Two unequal rooms joined by one door

The hard box 0 < x < 3, 0 < y < 3 has a thin hard wall at x = 2, open for 1 < y < 2. Bound the lowest levels of the continuum −∇².

Bounds, including those on the lowest level's shift, are rounded outwards (lower ones down, upper ones up). Gaps, percentages and the shift come from the printed numbers.

Without the wall, the first levels are 2π²/9 = 2.193 and 5π²/9 = 5.483. With the door shut, the first is 13π²/36 = 3.56402. At energy E, the mode sin qy with q = mπ/3 has κ = √(q² − E), and with unit value at the wall and zero at both ends, its slope drops there by D = κ(coth 2κ + coth κ).

Weinstein's method lowers the levels by relaxing ψ = 0 on the wall to the single condition ∫gψ dy = 0. Take g = 1 on (0, 0.75), 6 on (0.75, 1), 6 on (2, 2.25) and 1 on (2.25, 3), so that G = ∫g sin qy dy = [1 + 5 cos(3q/4) − 6 cos(q) + 6 cos(2q) − 5 cos(9q/4) − cos(3q)]/q. At E = 3.13:

m | κ | D | G | G²/D ≤
1 | 1.425965i | −4.576 | 2.933 | −1.879
3 | 2.596 | 5.221 | 2.2055 | 0.932
5 | 4.928 | 9.857 | −2.114 | 0.454
7 | 7.114 | 14.23 | 0.419 | 0.013
9 | 9.257 | 18.514 | 2.2357 | 0.270
11 | 11.383 | 22.77 | −0.961 | 0.041
13 | 13.50 | 27.00 | −0.813 | 0.025
15 | 15.61 | 31.22 | 1.341 | 0.058
17 | 17.714 | 35.43 | 0.173 | 0.001
19 | 19.82 | 39.64 | −0.556 | 0.008

The modes that the table skips have G = 0. The later terms add at most 0.024, for a total of at most −0.053. A negative total means that the constraint removes the one level below E, so λ₁ ≥ 3.13. From above, let ψ solve −∇²ψ = Eψ in each room. Across the door it is piecewise linear, with 0 at the ends and 1 at 1.5. Its transform is F = [−2 sin(q) + 4 sin(3q/2) − 2 sin(2q)]/q². At E = 3.3:

m | κ | D | F | F²D ≤
1 | 1.48438i | −8.374 | 0.4887 | −1.999
3 | 2.563 | 5.157 | −0.4053 | 0.848
5 | 4.9108 | 9.822 | 0.2723 | 0.729
7 | 7.102 | 14.20 | −0.139 | 0.275
9 | 9.248 | 18.50 | 0.045 | 0.038
11 | 11.375 | 22.75 | −0.004 | 0.001
13 | 13.49 | 26.98 | 0.003 | 0.001
15 | 15.603 | 31.21 | −0.0162 | 0.009
17 | 17.71 | 35.42 | 0.0236 | 0.020
19 | 19.814 | 39.63 | −0.019 | 0.015

The modes that the table skips have F = 0. The later terms add at most 0.021, for a total of at most −0.042. This has the sign of ∫|∇ψ|² − Eψ², so λ₁ ≤ 3.3. With several functions of each kind the sums become matrices, whose negative eigenvalues count the levels. The first row below starts afresh, with a constant g on each piece of wall and a single hat function in each door, and later rows subdivide these, most finely near the wall's tips. Levels that the first row already fixes to within 0.05% are left out.

functions g, ψ | λ₁ | λ₂ | λ₃ | λ₅ | λ₁'s gap/shift | time
2, 1 | 2.95 to 3.30 | 6.49 to 6.86 | 6.74 to 8.01 | 12.25 to 12.28 | 94% | 90 ms
6, 3 | 3.145 to 3.238 | 6.799 to 6.826 | 7.20 to 7.66 | 12.26 to 12.28 | 25% | 0.1 s
12, 7 | 3.180 to 3.204 | 6.807 to 6.814 | 7.37 to 7.49 | 12.27 to 12.28 | 6.5% | 0.2 s
26, 17 | 3.1909 to 3.1927 | 6.810 to 6.811 | 7.424 to 7.434 | 12.27 to 12.28 | 0.48% | 0.2 s

The shift of λ₁ from the shut room is 0.3713 to 0.3732, and the table divides by the first. That is 27% of what removing the wall would give, with 33% of it open.